How a potential on C6 polarizes the rest of 3-cyanothiophene

3-Cyanothiophene, C₅H₃NS, is the planar ring S–CH–C(CN)–CH–CH, numbered 1 to 5 in that order, with C6–N7 on C3. The ring atoms lie on a circle in the yz plane, with z pointing from its centre to S1 and numbers increasing from +z towards +y, and outside bonds are radial. It has S1–C2 = 1.71, C2–C3 = 1.39, C3–C4 = 1.43, C4–C5 = 1.38, C5–S1 = 1.72, C3–C6 = 1.43, C6–N7 = 1.16 and C–H = 1.09 Å. Ĥ is the Coulomb Hamiltonian of 8 π electrons (48 more are frozen) in 7 orbitals: π₁² π₂² π₃² π₄² of Hartree–Fock (RHF) in cc-pVDZ, and the 3 virtual π combinations closest to the STO-3G space. Its rounded integrals define a finite-basis problem, not the continuum one. Energies are in Eh, with totals counted from E(RHF) = −643.049 Eh. The Fock levels are π₁ −0.568 (23% on C3), π₂ −0.488, π₃ −0.366 (42% on S1), π₄ −0.354 (30% on C2), π₅ 0.167 (40% on C2), π₆ 0.255 (37% on C4) and π₇ 0.423 (34% on C6). Percentages are uncertified weights of orbitals on atoms and, below, of vectors in excitations i → a of the RHF determinant (only the largest are listed).

ψ is the lowest of 490 ¹A′ states (in Cs), with energy E₀. Let O_b be the number of π electrons on atom b, in Löwdin-orthogonalized projections of the valence STO-3G functions. Adding −εO_a to Ĥ, where a is C6, changes ⟨O_b⟩ by εR_b to first order. Bound R_b, first when b is C5. Bounds are rounded outwards. Widths are taken from the printed bounds; other table entries, intermediate steps and diagnostics use unrounded values.

As an exception, the self-response's ratio to the uncoupled one comes from the printed numbers. Its range is rounded outwards.

R_b = 2⟨f|K⁻¹|g⟩, where K = Ĥ − E₀, and f and g are the parts of O_aψ and O_bψ orthogonal to ψ. An untimed diagonalization, then verified, supplies ψ and the gap in K ⪰ Δ for each symmetry in which f has a part:
symmetry | states | lowest state | Δ | f consists of | ‖f‖ | ‖g‖ | ⟨f, g⟩
¹A′ | 489 | 53% π₃ → π₅ | 0.280 | 47% π₂ → π₇ and 17% π₂ → π₆ | 0.5951 | 0.5934 | 0.0017

For any x and y, with residuals r = f − Kx and s = g − Ky, J = ⟨f, y⟩ + ⟨x, s⟩ is off by ⟨r|K⁻¹|s⟩. As ‖2K⁻¹ − 1/Δ‖ ≤ 1/Δ, R_b lies in 2J + (⟨r, s⟩ ± ‖r‖‖s‖)/Δ (Barnsley–Robinson). With x = y = 0 this is (0.001716 ± 0.5951×0.5934)/0.280 ≈ [−1.26, 1.27]. Taking x = f/ω, with f's mean excitation energy ω = 0.647, and y likewise, gives 0.0137 + (0.0004400 ± 0.08163×0.1208)/0.280 ≈ [−0.020, 0.051]. Later rows make J stationary in larger spaces: the span of O_cψ over all atoms c, or excitations of the determinant. Widths are relative to the uncertified R_b = 0.0146.
x and y | dimension | ms | 2J | centre shift | ± | R_b | relative width | R_a
x = y = 0 | 0 | 3 | 0 | 0.006 | 1.261 | [−1.26, 1.27] | 17300% | [0.00, 2.53]
x ∝ f, y ∝ g | 1 | 4 | 0.0137 | 0.0016 | 0.0352 | [−0.020, 0.051] | 486% | [1.095, 1.143]
span of all O_cψ | 6 | 4 | 0.0144 | 0.0001 | 0.0238 | [−0.010, 0.039] | 336% | [1.105, 1.133]
singles | 12 | 4 | 0.018 | −0.008 | 0.437 | [−0.43, 0.45] | 6030% | [0.96, 1.67]
up to doubles | 90 | 7 | 0.019 | −0.01 | 0.383 | [−0.38, 0.40] | 5340% | [0.97, 1.63]
up to triples | 254 | 8 | 0.0153 | −0.0026 | 0.0237 | [−0.011, 0.037] | 329% | [1.113, 1.145]
up to quadruples | 419 | 12 | 0.0148 | −0.0011 | 0.0121 | [0.001, 0.026] | 171% | [1.115, 1.136]
up to quintuples | 479 | 14 | 0.014569 | −0.000028 | 0.000135 | [0.01440, 0.01468] | 1.9% | [1.11778, 1.11789]

The 6 vectors made from the correlated ψ give an interval 16 times narrower than the 90 excitations of the determinant.

For all atoms, beside the uncertified sum over uncoupled RHF orbitals:
b | bonds from C6 | ⟨f, g⟩ | uncoupled | x ∝ f, y ∝ g | span of all O_cψ | up to quintuples | first of all the trial spaces to fix the sign
C6 | 0 | 0.3542 | 1.185 | [1.095, 1.143] | [1.105, 1.133] | [1.11778, 1.11789] | x ∝ f, y ∝ g
C3 | 1 | −0.0506 | −0.055 | [−0.194, −0.102] | [−0.176, −0.124] | [−0.14946, −0.14923] | x ∝ f, y ∝ g
N7 | 1 | −0.3079 | −1.129 | [−1.055, −0.991] | [−1.038, −1.011] | [−1.02354, −1.02338] | x ∝ f, y ∝ g
C2 | 2 | 0.0017 | 0.004 | [−0.022, 0.065] | [−0.007, 0.049] | [0.01996, 0.02026] | up to quadruples
C4 | 2 | −0.0007 | 0.003 | [−0.037, 0.036] | [−0.027, 0.025] | [−0.00181, −0.00162] | up to quintuples
S1 | 3 | 0.0015 | −0.004 | [−0.022, 0.059] | [−0.008, 0.050] | [0.02175, 0.02231] | up to quadruples
C5 | 3 | 0.0017 | −0.003 | [−0.020, 0.051] | [−0.010, 0.039] | [0.01440, 0.01468] | up to quadruples

Alternation of the sign with the number of bonds provably fails at C4, S1 and C5. The uncoupled estimate has the wrong sign at C4, S1 and C5. By the best bounds on R_a, the self-response is 0.94 to 0.95 times the uncoupled one.